Heat-bath dynamics of sequences of 4 letters with forbidden neighbours

Each site of an infinite chain holds one of a, b, c, d. There may be no string bd, ca, da or db. All allowed configurations have equal weight. At rate 1 each site is redrawn given all the others. Bound the generator's gap Δ in equilibrium.

All bounds are rounded outwards (lower ones down, upper ones up). The percentage width comes from the printed bounds, as does the percentage after “at least”, which is rounded down.

Minus the generator is H = Σhᵢ, with projectors hᵢ = 1 − (conditional average over site i). In each context, with a dot for that site, the odds of a:b:c:d are
1:1:0:0 in a·a b·a
1:1:1:0 in a·b b·b b·c
1:1:1:1 in a·c
1:0:1:1 in a·d
1:0:1:0 in b·d
0:1:1:0 in c·b
0:1:1:1 in c·c
0:0:1:1 in c·d d·c d·d
Elsewhere its value is forced.
The moves connect all fillings of 3 or more sites, so only constants are invariant.

H² is H plus anticommutators, and only nearby ones can be negative. They obey {hᵢ,hⱼ} ≥ −c(hᵢ + hⱼ), with c the largest canonical correlation below 1 between the two sites, given the rest. The leading cases, one for each nonzero value:
context | joint weights | c²
a··a | [[1,1,0,0], [1,1,0,0], [0,1,0,0], [0,0,0,0]] | 1/6
a··b | [[1,1,1,0], [1,1,1,0], [0,1,1,0], [0,0,1,0]] | 72x² − 19x + 1 = 0, x = (19 + √73)/144
a··c | [[1,1,1,1], [1,1,1,0], [0,1,1,1], [0,0,1,1]] | (4x − 1)(1296x² − 81x + 1) = 0, x = 1/4
a··d | [[1,0,1,1], [1,0,1,0], [0,0,1,1], [0,0,1,1]] | 144x² − 46x + 1 = 0, x = (23 + √385)/144
b··b | [[1,1,1,0], [1,1,1,0], [0,1,1,0], [0,0,0,0]] | 1/9
c··c | [[0,0,0,0], [1,1,1,0], [0,1,1,1], [0,0,1,1]] | 36x² − 17x + 1 = 0, x = (17 + √145)/72
c··d | [[0,0,0,0], [1,0,1,0], [0,0,1,1], [0,0,1,1]] | 1/2
So c ≤ 0.708: H² ≥ (1 − 2c)H has coefficient −0.416 and fails.

The transfer matrix on a, b, c, d is [[1,1,1,1], [1,1,1,0], [0,1,1,1], [0,0,1,1]]. From (x − 1)(x³ − 3x² + 1) = 0 its top eigenvalue is 2.879, with left vector (1, 1.879, 2.532, 1.879) and right (1, 0.8794, 0.6527, 0.3473). Unrounded, these give P(aa) = 0.0700, P(ab) = 0.0616, P(ac) = 0.0457, P(ad) = 0.0243, P(ba) = 0.132, P(bb) = 0.116, P(bc) = 0.0859, P(cb) = 0.156, P(cc) = 0.116, P(cd) = 0.0616, P(dc) = 0.0859, P(dd) = 0.0457, which add up to 1 before rounding.

Upper bounds. A test function Σₓe^(ikx)uₓ gives Δ ≤ f/S, its Dirichlet form over its variance, per site. Below, [w] is 1 where the string w occurs and 0 elsewhere. For u = [a] − [d] at k = 0, f sums probability × rate × |change|² over one direction of each move that contributes: a(b→a)a 0.0243 × 1/2 × 1; a(b→a)b 0.0214 × 1/3 × 1; a(b→a)c 0.0159 × 1/4 × 1; a(c→a)b 0.0214 × 1/3 × 1; a(c→a)c 0.0159 × 1/4 × 1; a(c→a)d 0.00845 × 1/3 × 1; a(d→a)c 0.0159 × 1/4 × 4; a(d→a)d 0.00845 × 1/3 × 4; a(d→b)c 0.0159 × 1/4 × 1; a(d→c)c 0.0159 × 1/4 × 1; a(d→c)d 0.00845 × 1/3 × 1; b(b→a)a 0.0457 × 1/2 × 1; b(b→a)b 0.0402 × 1/3 × 1; b(b→a)c 0.0298 × 1/3 × 1; b(c→a)b 0.0402 × 1/3 × 1; b(c→a)c 0.0298 × 1/3 × 1; b(c→a)d 0.0159 × 1/2 × 1; c(d→b)c 0.0402 × 1/3 × 1; c(d→c)c 0.0402 × 1/3 × 1; c(d→c)d 0.0214 × 1/2 × 1; d(d→c) 0.0457 × 1/2 × 1. S is the Fourier sum of the covariances at all distances, and both come from unrounded values. The best few distinct bounds from each length of string, with k the best multiple of π/2 or π/3 for each u:
u | mean | covariance at distance 0, 1, … | k | S | f | Δ ≤
[d] | 0.132 | 0.114, 0.0284, 0.0144 | 0 | 0.215 | 0.0779 | 0.363
[a] − [c] | −0.132 | 0.518, 0.123, 0.0268 | 0 | 0.833 | 0.386 | 0.464
[a] − [d] | 0.0700 | 0.328, 0.0865, 0.0502 | 0 | 0.657 | 0.213 | 0.325
[b] − [d] | 0.202 | 0.424, 0.121, 0.0397 | 0 | 0.7833 | 0.2744 | 0.351
[dc] | 0.0859 | 0.0785, −0.00738, 0.00298 | 0 | 0.0696 | 0.0467 | 0.671
[dd] | 0.0457 | 0.0436, 0.0138, 0.00342 | 0 | 0.08335 | 0.06301 | 0.756
Optimizing u on 2, 3, 4, 5 sites (8, 23, 66, 190 parameters, 0.2 s) gives Δ ≤ 0.203, 0.1928, 0.1914, 0.1911 at k = 0.

Lower bounds. Let εₘ be the least nonzero level of m consecutive terms with the worst fixed boundary. Terms more than 1 apart commute, so their products are ≥ 0, and ‖h‖ ≤ 1. Squaring the block and adding its translates, as Knabe did, then gives Δ ≥ (mεₘ − 1)/(m − 1), which no length below makes positive. Gosset and Mozgunov's weights j(m + 1 − j) on the terms give (35/32)(ε₅ − 1/7) at m = 5. A semidefinite program also finds a γ for which H² − γH splits into positive m-term pieces and positive distant products, so Δ ≥ γ.
m | largest matrix | εₘ ≥ | that boundary | Gosset–Mozgunov | unknowns in the program | γ | seconds
2 | 12 | 0.2928 | c…d | none | 28 | fails (≈ −0.042) | 0.07
3 | 35 | 0.2390 | c…d | none | 332 | 0.160 | 0.3
4 | 101 | 0.2107 | d…d | 0.0127 | 3059 | 0.1839 | 8
5 | 291 | 0.1976 | d…d | 0.0598 | – | not run | 0.2

So 0.1839 ≤ Δ ≤ 0.1911, a width of 3.8% of the upper bound. The level ε₅ exceeds Δ by at least 3.4%.